Stark shift of 2-cyanofuran at 10 kV/cm

Treat 2-cyanofuran (SMILES N#Cc1ccco1) as a rigid rotor with principal axes a, b and c, ignoring nuclear spin. Its calculated dipole (B3LYP/def2-SVPD) is 4.79 D along the a axis and 0.9 D along the b axis. With no angular momentum about the field, a state is a function of the field's direction n = (x, y, z) in the frame (a, b, c). In GHz, with its rounded rotational constants, a coupling of 0.5034 per D·kV/cm and L = −i n×∇ on the unit sphere,

H = 9.22 L_x² + 2.02 L_y² + 1.66 L_z² − 24.1x − 4.5y.

Bound its lowest eigenvalue E, and how well 10 kV/cm orients the dipole. All claims are about this model, not about experiment.

Bounds, including derived ones and any figure marked "at least", are rounded outwards (lower ones down, upper ones up), and the field term's minimum is rounded down. Gaps and percentages come from the printed bounds.

The field term alone gives E ≥ −24.5166. To use the kinetic energy, take Barta's bound E ≥ min Hψ/ψ with ψ = exp(k·n). The linear part of this local energy is (3.68k_x − 24.1)x + (10.88k_y − 4.5)y, when k_z = 0, and the rest is −9.22(n×k)_x² − 2.02(n×k)_y² − 1.66(n×k)_z². Cancelling the linear part, with k ≈ (6.55, 0.414, 0), proves E ≥ −88.3, worse than before. The better choice k = (2.2, 0.24, 0) has

Hψ/ψ ≈ −16.004x − 1.8888y − 0.0956x² + 1.753xy − 8.0344y² − 10.3079z².

Add 10.308(x² + y² + z² − 1), which is zero, and complete the squares:

10.21(x + 0.08583y − 0.7836)² + 2.198(y − 0.1172)² + 0.000128z² − 16.6082.

Done in exact fractions, this gives E ≥ −16.609.

From above, k = (2.5, 0.27, 0) has |⟨n⟩| = coth 2|k| − 1/(2|k|) = 0.8012420, with |k| = 2.514538, and energy (0.8012420/2.514538)(1.84·2.5² + 5.44·0.27² − 24.1·2.5 − 4.5·0.27). Hence E ≤ −15.794.

For a convergent ladder, keep the spherical harmonics up to J, and within the rest replace the field term by its minimum, about −24.5166. That lowers H and leaves only shell J + 1 coupled; higher shells lie above 1.66(J + 2)(J + 3) − 24.5166. At J = 0 the coupled levels solve E = −24.1²/[3(−20.84 − E)] − 4.5²/[3(−13.64 − E)], the rest of shell 1 lies at −13.28, and the bound is the least of all these.

J | lower | Ritz (upper) | gap/|E| | time
0 | −28 | 0 | 177% | 4 ms
1 | −23 | −12 | 70% | 4 ms
2 | −17.0 | −15.2 | 11% | 5 ms
3 | −15.869 | −15.776 | 0.59% | 6 ms
4 | −15.8256 | −15.8223 | 0.021% | 7 ms
5 | −15.824485 | −15.824418 | 0.00042% | 9 ms
6 | −15.824469 | −15.824467 | 1.3×10⁻⁵% | 10 ms

So the exponentials miss E by 5.0% from below and 0.19% from above, and the ladder passes them at J = 3 and J = 4. Second-order perturbation theory, −(24.1²/3.68 + 4.5²/10.88)/3 = −53.2, is too low by at least 37. Harmonic libration about the field, with quanta 9.022 and 10.53, gives half their sum less 24.5166, or −14.74, too high by at least 1.0. Taken alone, the dipole along a gives [−15.632, −15.631] and the dipole along b gives [−0.59962, −0.59961]; their sum is too low by at least 0.40.

E is concave in the field, and its slope against the relative field is −√(24.1² + 4.5²)⟨cos⟩, for the angle between dipole and field. At 9.9 and 10.1 kV/cm it is at least −15.62825 and −16.02095, against at most −15.82446 midway. So (−15.62825 + 15.82446)/0.01 ≤ √(24.1² + 4.5²)⟨cos⟩ ≤ (−15.82446 + 16.02095)/0.01, and for 2-cyanofuran ⟨cos⟩ lies in [0.8003, 0.8015]. The last Ritz state has ⟨n⟩ = (0.799, 0.086, 0), uncertified, for a dipole along (0.983, 0.184, 0). The next eigenvalue of this H, 3.68 above E without a field, lies in [−0.677270, −0.677221] by the last row's matrices, which is 15.1471 to 15.1473 above it.

Gaps and ratios use the printed bounds unless stated. Intermediate decimals and uncertified values are each rounded from full precision. The comparisons with E use the table's best bounds, which are tighter than the worked exponentials'.